20 strictly correlated electrons in a three-dimensional harmonic dot

In continuous three-dimensional space, 20 electrons have the angle-averaged density ρ of oscillator orbitals of unit length. By radial nodes and angular momentum, the occupations are 1 in (0, 0), 3 in (0, 1), 1 in (1, 0), 5 in (0, 2), 3 in (1, 1) and 7 in (0, 3). Pairs at distance d repel with w = 1/d. V is the least mean repulsion of any plan, a joint distribution of the 20 positions with density ρ.

Bounds on V and on integrals are rounded outwards (lower ones down, upper ones up), and percentages come from the printed numbers unless stated otherwise. The tangent's constant term is rounded down.

For a closed-form bound, project each position stereographically to a unit vector X in four dimensions, with r = 1.7 on the equator. Then 1/d = cc′/|X − X′| for c² = 3.4/(2.89 + r²). By its tangent in |X − X′|² near 1.45², 1/|X − X′| is at least 0.7064 + 0.328 X·X′. The pair sums are squares of Σc and ΣcX less self-terms, and a mean square is at least the squared mean. With ∫ρc ≥ 14.96, ∫ρc² ≤ 11.54 and |∫ρcX| ≥ 0.58, this gives V ≥ ½[0.7064(14.96² − 11.54) + 0.328(0.58² − 11.54)] ≥ 73.1.

Upper bounds. The mean number N(r) within r is 1, 2, … at r = 0.779, 0.991, 1.15, 1.28, 1.40, 1.50, 1.60, 1.69, 1.77, 1.85, 1.93, 2.01, 2.09, 2.18, 2.27, 2.37, 2.48, 2.63, 2.84. Cut ρ into 2000 thin shells of equal weight, deal them into 100 equally likely configurations, optimize each one's angles and rotate it at random. Placing electrons at N(r) = t, 1 + t, 2 + t, … for 0 < t < 1 gives V ≤ 80.356, the zigzag t, 2 − t, 2 + t, 4 − t, 4 + t, … gives 80.311, and annealing the deal gives 80.299 (13 s).

Lower bounds. Suppose w ≥ g = u(r) + u(r′) + Σ_{l≤L} K_l(r, r′) P_l(cos θ) at all radii and mutual angles θ, where each kernel K_l is positive semidefinite. Summed over all pairs and self-pairs, its term is a sum of squared multipole moments, which average at least those of ρ (zero for l > 0). So V ≥ 19∫ρu + ½∬ρρK₀ − ½Σ∫ρK_l(r, r). A semidefinite program finds g in 20 radial splines, and interval arithmetic checks it everywhere, lowering it slightly where needed. Gaps to the best plan are relative to its repulsion:
L | unknowns | V ≥ | gap | time | g at r = r′ = 1.9
0 | 210 | 55.189 | 31% | 6 s | 0.263
1 | 420 | 73.352 | 8.7% | 10 s | 0.372 + 0.170 cos θ
2 | 630 | 77.529 | 3.4% | 10 s | 0.406 + 0.223 cos θ + 0.080 P₂
3 | 840 | 79.547 | 0.94% | 12 s | 0.431 + 0.270 cos θ + 0.137 P₂ + 0.054 P₃
4 | 1050 | 80.080 | 0.27% | 12 s | 0.443 + 0.293 cos θ + 0.168 P₂ + 0.080 P₃ + 0.026 P₄
6 | 1470 | 80.222 | 0.096% | 18 s | 0.451 + 0.310 cos θ + 0.191 P₂ + 0.102 P₃ + 0.043 P₄ + 0.012 P₅
8 | 1890 | 80.224 | 0.093% | 26 s | 0.451 + 0.310 cos θ + 0.191 P₂ + 0.102 P₃ + 0.044 P₄ + 0.012 P₅
Terms of g under 0.0005 in size are left out.

So 80.224 ≤ V ≤ 80.299. What follows is uncertified. In the best plan, multipole fluctuations account for 2% of the unrounded gap (l = 1), 4% (l = 2), 6% (l = 3), 7% (l = 4) and 2% (l = 5). The rest is any other l, w − g on the plan's pairs, and discretization.

The bound's derivative approximates the Kantorovich potential v = δV/δρ; a trap −v would balance the repulsion. The last three columns are averages over the best plan, for an electron at r and for the count within r:
r | N(r) | ρ | v − v(3.2) | r² × outward force | distance to nearest neighbour | count's variance
0.46 | 0.20 | 0.51 | 5.47 | 0.21 | 1.4 | 0.2
0.66 | 0.61 | 0.51 | 5.25 | 0.57 | 1.4 | 0.2
1.1 | 2.66 | 0.43 | 4.52 | 2.43 | 1.4 | 0.4
1.4 | 4.99 | 0.37 | 3.86 | 4.57 | 1.4 | 0.4
1.6 | 7.01 | 0.34 | 3.39 | 6.23 | 1.4 | 0.4
1.8 | 9.35 | 0.30 | 2.89 | 8.00 | 1.5 | 0.5
1.9 | 10.60 | 0.28 | 2.65 | 8.85 | 1.6 | 0.4
2.1 | 13.09 | 0.22 | 2.17 | 10.45 | 1.6 | 0.8
2.3 | 15.35 | 0.15 | 1.70 | 11.88 | 1.6 | 0.5
2.5 | 17.15 | 0.097 | 1.27 | 13.02 | 1.7 | 1.3
3 | 19.45 | 0.019 | 0.323 | 15.20 | 2.0 | 0.3
3.2 | 19.76 | 0.0082 | 0 | 15.77 | 2.2 | 0.2

How closely the rounded series for g follow w at r = r′ = 1.9 (rounded and not yet lowered, they can slightly exceed it):
θ | w | L = 1 | L = 2 | L = 4 | L = 8
15° | 2.016 | 0.536 | 0.693 | 0.959 | 1.041
30° | 1.017 | 0.519 | 0.649 | 0.828 | 0.870
45° | 0.688 | 0.492 | 0.584 | 0.667 | 0.678
60° | 0.526 | 0.457 | 0.508 | 0.526 | 0.526
75° | 0.432 | 0.416 | 0.432 | 0.428 | 0.430
90° | 0.372 | 0.372 | 0.366 | 0.369 | 0.372
105° | 0.332 | 0.328 | 0.316 | 0.331 | 0.332
120° | 0.304 | 0.287 | 0.285 | 0.303 | 0.303
150° | 0.272 | 0.225 | 0.263 | 0.269 | 0.272
180° | 0.263 | 0.202 | 0.263 | 0.264 | 0.262

Each program's dual is a relaxed pair distribution. In any plan 20 + 2⟨Σ_{i<j} P_l(cos θ)⟩ is a mean square, but these distributions need to keep it nonnegative only for l ≤ L:
l | L = 1 | L = 2 | L = 4 | L = 8 | plan
1 | 0.3 | 0.02 | 0.1 | 0.1 | 0.1
2 | −166 | 1.4 | 0.2 | 0.2 | 0.2
3 | 48 | −166 | 4 | 3 | 4
4 | 154 | 150 | 3 | 5 | 2.6
5 | −14 | 13 | −61 | 1.6 | 1.0
6 | −84 | 123 | 124 | 13 | 16